Bounds on the magnetization curve of the mixed-spin (1, 1/2) Heisenberg antiferromagnet on the rhombus-decorated Union Jack lattice, J = (2/3, 3/4, 1)

Spins 1 (A, B and D sites) and 1/2 (C sites) sit on the infinite Union Jack lattice with every bond replaced by two paths of two bonds. Its 2D cell has 14 sites (A, B, C1 to C4, D1 to D8), and C1(−1,0) is C1 shifted by (−1,0) cells. Each cell's 24 bonds form three symmetry classes:
class 1, J₁ = 2/3: A–C1, A–C1(−1,0), A–C2, A–C2(0,1), A–C3, A–C3(0,−1), A–C4, A–C4(1,0) (making a connected net)
class 2, J₂ = 3/4: A–D1, A–D2(−1,0), A–D3(−1,0), A–D4(−1,−1), A–D5(0,−1), A–D6(0,−1), A–D7, A–D8 (making eight-arm stars)
class 3, J₃ = 1: B–D1, B–D2, B–D3, B–D4, B–D5, B–D6, B–D7, B–D8(1,1) (making eight-arm stars)
H = Σ J Sᵢ·Sⱼ − h Σ Sᶻᵢ counts each bond once, with ħ = 1. Bound the ground-state energy per site e at every h ≥ 0, and the field h* at which all spins become polarized.

Decimal bounds and ranges are rounded outwards (lower ends down, upper ends up). Gaps and the trial energy's size come from the rounded bounds.

Let c₁, c₂, c₃ be the mean of ⟨S·S⟩ over each class, and m that of ⟨Sᶻ⟩, which by site letter is m = (1/14)m(A) + (1/14)m(B) + (2/7)m(C) + (4/7)m(D). Then e = (8/21)c₁ + (3/7)c₂ + (4/7)c₃ − hm. A piece with total spin T has Tᶻ ≤ T, so any rising line under its levels, plotted against T, is an operator inequality in Tᶻ. Averaged over the piece's symmetry copies, it holds for these means in any state. S₁, S₂, … are a piece's spins as listed, and a sum of spins shares its letter with its quantum number.

The bond C1–A has levels −1, 1/2 at T = 1/2, 3/2, so c₁ ≥ max[−1, (3/2)m(A) + (3/2)m(C) − 7/4].
The bond A–D1 has levels −2, −1, 1 at T = 0, 1, 2, so c₂ ≥ max[−2, m(A) + m(D) − 2, 2m(A) + 2m(D) − 3].
The bond B–D1 likewise gives c₃ ≥ max[−2, m(B) + m(D) − 2, 2m(B) + 2m(D) − 3].
(a) On the eight-arm star {B, D1, D2, D3, D4, D5, D6, D7, D8(1,1)}, K = S₂+…+S₉ and T = S₁+K give S₁·K = (1/2)T(T+1) − (1/2)K(K+1) − 1. Its lowest level for each T is −2, −3, −4, −5, −6, −7, −8, −9, −1, 8 at T = 0, 1, 2, 3, 4, 5, 6, 7, 8, 9, and Tᶻ averages to m(B) + 8m(D). So
  8c₃ ≥ max[−9, 8m(B) + 64m(D) − 65, 9m(B) + 72m(D) − 73].
(b) On the eight-arm star {A, C1, C2, C3, C4, C1(−1,0), C2(0,1), C3(0,−1), C4(1,0)}, K = S₂+…+S₉ and T = S₁+K give S₁·K = (1/2)T(T+1) − (1/2)K(K+1) − 1. Its lowest level for each T is −2, −3, −4, −5, −1, 4 at T = 0, 1, 2, 3, 4, 5, and Tᶻ averages to m(A) + 8m(C). So
  8c₁ ≥ max[−5, 4m(A) + 32m(C) − 17, 5m(A) + 40m(C) − 21].
(c) The eight-arm star {A, D1, D7, D8, D2(−1,0), D3(−1,0), D5(0,−1), D6(0,−1), D4(−1,−1)} has the levels of (a), and Tᶻ averages to m(A) + 8m(D). So
  8c₂ ≥ max[−9, 8m(A) + 64m(D) − 65, 9m(A) + 72m(D) − 73].
(d) On the square {A, B, D1, D7} (opposite corners first), K = S₁+S₂, L = S₃+S₄ and T = K+L give K·L = (1/2)T(T+1) − (1/2)L(L+1) − (1/2)K(K+1). Its lowest level for each T is −6, −5, −3, 0, 4 at T = 0, 1, 2, 3, 4, and Tᶻ averages to m(A) + m(B) + 2m(D). So
  2c₂ + 2c₃ ≥ max[−6, m(A) + m(B) + 2m(D) − 6, 2m(A) + 2m(B) + 4m(D) − 7, 3m(A) + 3m(B) + 6m(D) − 9, 4m(A) + 4m(B) + 8m(D) − 12].

Minimizing e under these, with c₁ ≤ 1/2, c₂ ≤ 1, c₃ ≤ 1, |m(A)| ≤ 1, |m(B)| ≤ 1, |m(C)| ≤ 1/2 and |m(D)| ≤ 1, gives a broken line:
h | optimal c₁, c₂, c₃ | optimal m(A), m(B), m(C), m(D) | e ≥
0 to 16/3 | −5/8, −9/8, −9/8 | −2/7, −2/7, 23/56, 51/56 | −229/168 − (117/196)h
16/3 to 8 | −15/56, −9/8, −9/8 | −2/7, −2/7, 1/2, 51/56 | −481/392 − (61/98)h
8 to 26/3 | −15/56, −9/8, −1/2 | −2/7, 19/56, 1/2, 51/56 | −341/392 − (523/784)h
26/3 to 500/51 | −23/112, −1, −1/2 | −9/56, 19/56, 1/2, 51/56 | −233/294 − (265/392)h
500/51 to 520/51 | −1/8, −31/40, −31/80 | 0, 31/80, 1/2, 147/160 | −101/168 − (779/1120)h
520/51 to 596/57 | 7/64, −1/4, −1/8 | 3/8, 1/2, 1/2, 15/16 | −23/168 − (83/112)h
596/57 to 781/72 | 1/6, −1/8, −1/20 | 7/15, 8/15, 1/2, 113/120 | −47/2520 − (79/105)h
781/72 to 209/18 | 2/9, 0, 0 | 5/9, 5/9, 1/2, 17/18 | 16/189 − (16/21)h
above 209/18 | 1/2, 1, 1 | 1, 1, 1/2, 1 | 25/21 − (6/7)h
As e is concave in h, and its slope is at least −6/7, only the corners need proof, each by a positive combination of the inequalities. For example:
  h = 0: e = (4/7)c₃ + (8/21)c₁ + (3/7)c₂ ≥ −9/14 − 5/21 − 27/56 = −229/168
  h = 500/51: e = (152/119)(−m(C)) + (1/21)(c₃ − 2m(B) − 2m(D)) + (43/119)(c₃ − m(B) − 8m(D)) + (4/21)(2c₁ − m(A) − 8m(C)) + (95/357)(c₂ − m(A) − 8m(D)) + (29/357)(2c₂ + 2c₃ − 3m(A) − 3m(B) − 6m(D)) ≥ −76/119 − 1/7 − 2795/952 − 17/21 − 6175/2856 − 87/119 = −883/119
  h = 209/18: e = (89/63)(−m(C)) + (55/441)(c₂ − 2m(A) − 2m(D)) + (94/441)(c₃ − 2m(B) − 2m(D)) + (79/1764)(8c₃ − 9m(B) − 72m(D)) + (1/21)(8c₁ − 5m(A) − 40m(C)) + (67/1764)(8c₂ − 9m(A) − 72m(D)) ≥ −89/126 − 55/147 − 94/147 − 5767/1764 − 1 − 4891/1764 = −184/21

Trial states give upper bounds. In the cone state the spins have azimuth 0° at A, 0° at B, 180° at C1, 180° at C2, 180° at C3, 180° at C4, 180° at D1, 180° at D2, 180° at D3, 180° at D4, 180° at D5, 180° at D6, 180° at D7, 180° at D8 in every cell, and one polar angle θ. So e ≤ −(25/21) sin²θ + (25/21) cos²θ − (6/7)h cos θ, which is least at cos θ = (9/50)h, up to 1.
State 1 has A and B down and the rest up: c₁ = −1/2, c₂ = −1, c₃ = −1 and m = 4/7, so e ≤ −25/21 − (4/7)h.
State 2 has A down and the rest up: c₁ = −1/2, c₂ = −1, c₃ = 1 and m = 5/7, so e ≤ −1/21 − (5/7)h.
State 3 has all spins up: c₁ = 1/2, c₂ = 1, c₃ = 1 and m = 6/7, so e ≤ 25/21 − (6/7)h.

The pieces are added one at a time below. Gaps are relative to 1.190, the size of the trial energy at h = 0. The last column is what the inequalities allow once e is at most the trial energy, before that is rounded.
h | e ≥ from bonds | with (a) | with (b) | with (c) | with (d) | e ≤ | gap | m over its saturated value
0 | −2.381 | −1.881 | −1.739 | −1.364 | −1.364 | −1.190 (state 1) | 15% | ≤ 0.74
2 | −3.524 | −3.042 | −2.890 | −2.578 | −2.557 | −2.333 (state 1) | 19% | 0.56 to 0.76
4 | −4.667 | −4.203 | −4.042 | −3.792 | −3.751 | −3.476 (state 1) | 23% | 0.61 to 0.80
6 | −5.810 | −5.364 | −5.197 | −5.030 | −4.962 | −4.619 (state 1) | 29% | 0.63 to 0.86
8 | −7.096 | −6.649 | −6.358 | −6.316 | −6.207 | −5.761 (state 2) | 37% | 0.64 to 0.97
10 | −8.524 | −8.096 | −7.762 | −7.625 | −7.557 | −7.380 (state 3) | 15% | 0.70 to 1.00

Above h = 209/18 the lower bound equals the polarized state's energy, so h* ≤ 209/18. The cone is lower than that state up to h = 50/9. Small tilts εu, with u = 6, 4, −1, −1, −1, −1, −1, −1, −1, −1, −1, −1, −1, −1 on A, B, C1, C2, C3, C4, D1, D2, D3, D4, D5, D6, D7, D8, do better. As Σ(uᵢ − uⱼ)² is 392, 392 and 200 by class, they change a cell's energy by ε²/2 times hΣSᵢuᵢ² − ΣJSᵢSⱼ(uᵢ − uⱼ)² = 62h − 1874/3, which is negative for h < 937/93. So 10.075 ≤ h* ≤ 11.612.